Weighted Anderson clusters for the spin-1 Heisenberg comb

Each cell n ∈ ℤ has spins aₙ and bₙ of length 1 (ħ = 1), and

H = Σₙ [aₙ·aₙ₊₁ + 0.5 aₙ·bₙ].

Bound the ground-state energy per cell, e, by sharing each coupling among its copies in a finite cluster, equally and then optimally.

Gaps and percentage ranges come from the printed, rounded bounds, and the ranges are rounded outwards (lower ends down, upper ends up).

If the translates of K add up to H, then e is at least K's lowest level. All bounds are verified and rounded outwards. On the consecutive sites a₁, b₁, a₂, equal shares give

K = a₁·a₂ + (1/2) a₁·b₁.

For total spin 1, with a₁ + b₁ of length 0, 1 or 2, the matrix is [[−1, −2√3/3, 0], [−2√3/3, −1, −√15/6], [0, −√15/6, −1]]. The sectors of K begin at −1.5 for total spin 0 (1 multiplet), −(2 + √7)/2 ≈ −2.323 for 1 (3), −√3/2 ≈ −0.866 for 2 (2) and 1.5 for 3 (1). So e ≥ −2.323.

On the consecutive sites a₁, b₁, a₂, b₂, a₃ (written a₁…a₃), equal shares give

K = (1/2) (a₁·a₂ + a₂·a₃) + (1/4) (a₁·b₁ + a₂·b₂).

The lowest sectors of K begin at −1.751 for total spin 0 (6 multiplets), −2.0662 for 1 (15), −1.896 for 2 (15) and −1.511 for 3 (10). So e ≥ −2.067.

The lowest multiplet has ⟨a₁·a₂⟩ = −1.28 and ⟨a₂·a₃⟩ = −1.51; ⟨a₁·b₁⟩ = −1.60 and ⟨a₂·b₂⟩ = −1.07. To first order, moving part of a positive coupling to a copy with a higher mean raises the level. Optimizing and rounding gives

K = 0.5 a₁·a₂ + 0.5 a₂·a₃ + 0.5 a₂·b₂.

The lowest sectors of K begin at −1.5 for total spin 0, −2 for 1, −2 for 2 and −2 for 3. So e ≥ −2. These shares leave b₁ out altogether.

Matrix-product states of bond dimension χ give e ≤ −1.838 (χ = 2), −1.873 (χ = 4), −1.886 (χ = 8), −1.890 (χ = 16), −1.891 (χ = 32) and −1.892 (χ = 48). For 8 of the 13 clusters tried, picked by their results, the table has the lower bound with equal shares, that level's total spin, and the bound with optimized shares. A gap is the distance to −1.892 as a fraction of |e| ≈ 1.892.

cluster | spins | states | equal shares | total spin | gap | optimized | gap | time
a₁b₁a₂ | 3 | 27 | −2.323 | 1 | 23% | −2.323 | 23% | 0.01 s
a₁…b₂ | 4 | 81 | −2.323 | 0 | 23% | −2.323 | 23% | 0.01 s
a₁…a₃ | 5 | 243 | −2.067 | 1 | 9.2% | −2 | 5.7% | 0.04 s
b₁…a₄ | 6 | 729 | −2.067 | degenerate | 9.2% | −2 | 5.7% | 0.04 s
a₁…a₄ | 7 | 2187 | −2.017 | 1 | 6.6% | −1.975 | 4.4% | 0.2 s
a₁…b₄ | 8 | 6561 | −2.019 | 0 | 6.7% | −1.973 | 4.3% | 0.3 s
a₁…a₅ | 9 | 19683 | −1.985 | 1 | 4.9% | −1.940 | 2.5% | 1 s
b₁…b₅ | 9 | 19683 | −2.019 | 1 | 6.7% | −1.973 | 4.3% | 1 s

So −1.940 ≤ e ≤ −1.892. The lower bound comes from the row a₁…a₅, whose shares are listed below. Optimized, a₁…a₄ already beats the −1.985 of nine spins with equal shares. The cluster b₁…b₅, which cuts a₁·a₂, a₁·b₁ on the left and a₅·a₆ on the right, leaves an optimized gap of 0.081, which is 1.7 times the 0.048 of a₁…a₅, which cuts a₀·a₁ on the left and a₅·a₆, a₅·b₅ on the right. On a₁…a₄ optimizing gains 0.042. With the rest kept equal, reweighting aₙ·aₙ₊₁ alone recovers 56% of the unrounded gain; aₙ·bₙ alone, 36% (separate gains need not add up).

On a₁…a₅, the rounded shares below, listed from left to right, prove e ≥ −1.940. At the optimum, some state of the lowest level gives all copies of a term one mean. The means are uncertified.

term | copies' means at equal shares | new shares | common mean at the optimum | trial state
aₙ·aₙ₊₁ | −1.36, −1.23, −1.18, −1.54 | 0.16, 0.35, 0.34, 0.15 | −1.291 | −1.244
aₙ·bₙ | −1.54, −1.24, −1.36, −1.13 | 0.01, 0.15, 0.19, 0.15 | −1.297 | −1.296

The classical energy is −1.5, so fluctuations deepen it by 26.1 to 29.4%. Linear spin-wave theory gives −1.8754, above [−1.940, −1.892].

With coupling J on aₙ·bₙ, the cluster a₁…a₃ has these rounded best shares. The upper bounds use χ ≤ 16.

J | equal-share bound | shares of aₙ·aₙ₊₁ | aₙ·bₙ | e ≥ | e ≤
0.25 | −1.755 | 0.5, 0.5 | 0, 0.25 | −1.699 | −1.594
0.75 | −2.419 | 0.5, 0.5 | 0, 0.75 | −2.356 | −2.235
1 | −2.801 | 0.5, 0.5 | 0.1, 0.9 | −2.732 | −2.614
1.5 | −3.625 | 0.5, 0.5 | 0.25, 1.25 | −3.552 | −3.448